An electron in a layer with a Coulomb-like wall potential and an electric field: hypervirial bounds

In effective atomic units, H = −½ d²/dz² − 0.5/z + 0.25z acts in the 1D continuum region 0 < z < 4, with ψ = 0 on both walls. The electric force is 0.25, towards the left wall. Use moments of the density to locate E, the lowest level, and its force on the wall at z = R = 4, meaning −∂E/∂R at fixed potential.

Bounds, including intermediate ones, are rounded outwards (lower ones down, upper ones up). Gaps come from the printed numbers.

With z = 4x and e = 32E, u = ψ obeys −u″ + Qu = eu, where Q = −4/x + 32x. Let ∫u² dx = 1 and w = u′(1)². For g(0) = 0, the commutator with g∂ + ∂g gives ⟨Dg⟩ = g(1)w, where Dg = ½g‴ + 2(e − Q)g′ − Q′g. So
  g = x: w = 2e + 4⟨1/x⟩ − 96⟨x⟩
  g = x²: w = 4e⟨x⟩ + 12 − 160⟨x²⟩
  g = x³: w = 6e⟨x²⟩ + 3 + 20⟨x⟩ − 224⟨x³⟩
  g = x⁴: w = 8e⟨x³⟩ + 12⟨x⟩ + 28⟨x²⟩ − 288⟨x⁴⟩
  g = x⁵: w = 10e⟨x⁴⟩ + 30⟨x²⟩ + 36⟨x³⟩ − 352⟨x⁵⟩
  g = x⁶: w = 12e⟨x⁵⟩ + 60⟨x³⟩ + 44⟨x⁴⟩ − 416⟨x⁶⟩
  g = x⁷: w = 14e⟨x⁶⟩ + 105⟨x⁴⟩ + 52⟨x⁵⟩ − 480⟨x⁷⟩
If Dg > 0 inside and g(1) ≤ 0, the two sides have opposite signs, so no level has that e. Dg is linear in e, so checking two energies excludes all between. The windows below are placed knowing the levels, from local-energy bounds.

The term 0.25z is at least 0. Removing the wall at z = 4 lowers every level, to the Coulomb level n = 1, so E ≥ −0.5²/(2·1²) = −0.1250. The search therefore starts at e = −4.

g = x − 7x² + 13x³ − 9x⁴ has g(1) = −2 and
  x·Dg = e(2x − 28x² + 78x³ − 72x⁴) + 4 − 45x + 56x² + 868x³ − 2912x⁴ + 2592x⁵.
At e = −4 that is 4 − 53x + 168x² + 556x³ − 2624x⁴ + 2592x⁵, which stays above 0.51 on 0 < x < 1, coming closest near x = 0.13.
At e = 0 that is 4 − 45x + 56x² + 868x³ − 2912x⁴ + 2592x⁵, which stays above 0.15 on 0 < x < 1, coming closest near x = 0.16.
This excludes −4 ≤ e ≤ 0.

g = 6x − 86x² + 288x³ − 436x⁴ + 317x⁵ − 91x⁶ has g(1) = −2 and
  x·Dg = e(12x − 344x² + 1728x³ − 3488x⁴ + 3170x⁵ − 1092x⁶) + 24 − 168x − 48x² + 11062x³ − 58560x⁴ + 121564x⁵ − 111584x⁶ + 37856x⁷.
At e = 0 that is 24 − 168x − 48x² + 11062x³ − 58560x⁴ + 121564x⁵ − 111584x⁶ + 37856x⁷, which stays above 1.8 on 0 < x < 1, coming closest near x = 0.50.
At e = 7 that is 24 − 84x − 2456x² + 23158x³ − 82976x⁴ + 143754x⁵ − 119228x⁶ + 37856x⁷, which stays above 0.3 on 0 < x < 1, coming closest near x = 0.21.
This excludes 0 ≤ e ≤ 7.

g = −22x² + 149x³ − 378x⁴ + 465x⁵ − 283x⁶ + 69x⁷ has g(1) = 0 and
  x·Dg = e(−88x² + 894x³ − 3024x⁴ + 4650x⁵ − 3396x⁶ + 966x⁷) + 183x − 1556x² + 6886x³ − 33616x⁴ + 103657x⁵ − 160092x⁶ + 117728x⁷ − 33120x⁸.
At e = 20 that is 183x − 3316x² + 24766x³ − 94096x⁴ + 196657x⁵ − 228012x⁶ + 137048x⁷ − 33120x⁸, which stays above 2.3x on 0 < x < 1, coming closest near x = 0.46.
At e = 26 that is 183x − 3844x² + 30130x³ − 112240x⁴ + 224557x⁵ − 248388x⁶ + 142844x⁷ − 33120x⁸, which stays above 1.3x on 0 < x < 1, coming closest near x = 0.14.
This excludes 20 ≤ e ≤ 26.

Local-energy bounds show that the lowest level is the only one between e = 7 and 20, with the next Δ ≈ 31.7 higher. For each degree of g, linear programs extend chains of excluded windows inwards from those two values until the steps become small, each aimed part of the way to the known level and checked exactly. On what is left, any g with g(1) = 1 puts w between the extremes of Dg.
degree | new windows | e ≥ | e ≤ | gap/Δ | w ≥ | w ≤ | seconds
4 | 0 | 7 | 20 | 0.41 | 0 | 12 | 0.06
6 | 2 | 7 | 20 | 0.41 | 0.0 | 9.3 | 0.1
8 | 10 | 11.1 | 14.3 | 0.10 | 2.7 | 5.0 | 0.2
10 | 18 | 11.3 | 12.7 | 0.044 | 3.12 | 3.79 | 0.4
12 | 9 | 11.35 | 12.20 | 0.027 | 3.16 | 3.57 | 0.3
14 | 9 | 11.43 | 12.01 | 0.018 | 3.19 | 3.48 | 0.4
16 | 4 | 11.50 | 12.00 | 0.016 | 3.23 | 3.47 | 0.3
The best of these give 0.359 ≤ E ≤ 0.375, and the force w/(2R³) = w/128 lies between 0.0252 and 0.0272.

The eigenfunction has e ≈ 11.616, ⟨1/x⟩ ≈ 3.718, ⟨x⟩ ≈ 0.3627 and ⟨x²⟩ ≈ 0.1598 (uncertified), so the first relation reads w ≈ 23.232 + 14.872 − 34.819 ≈ 3.29.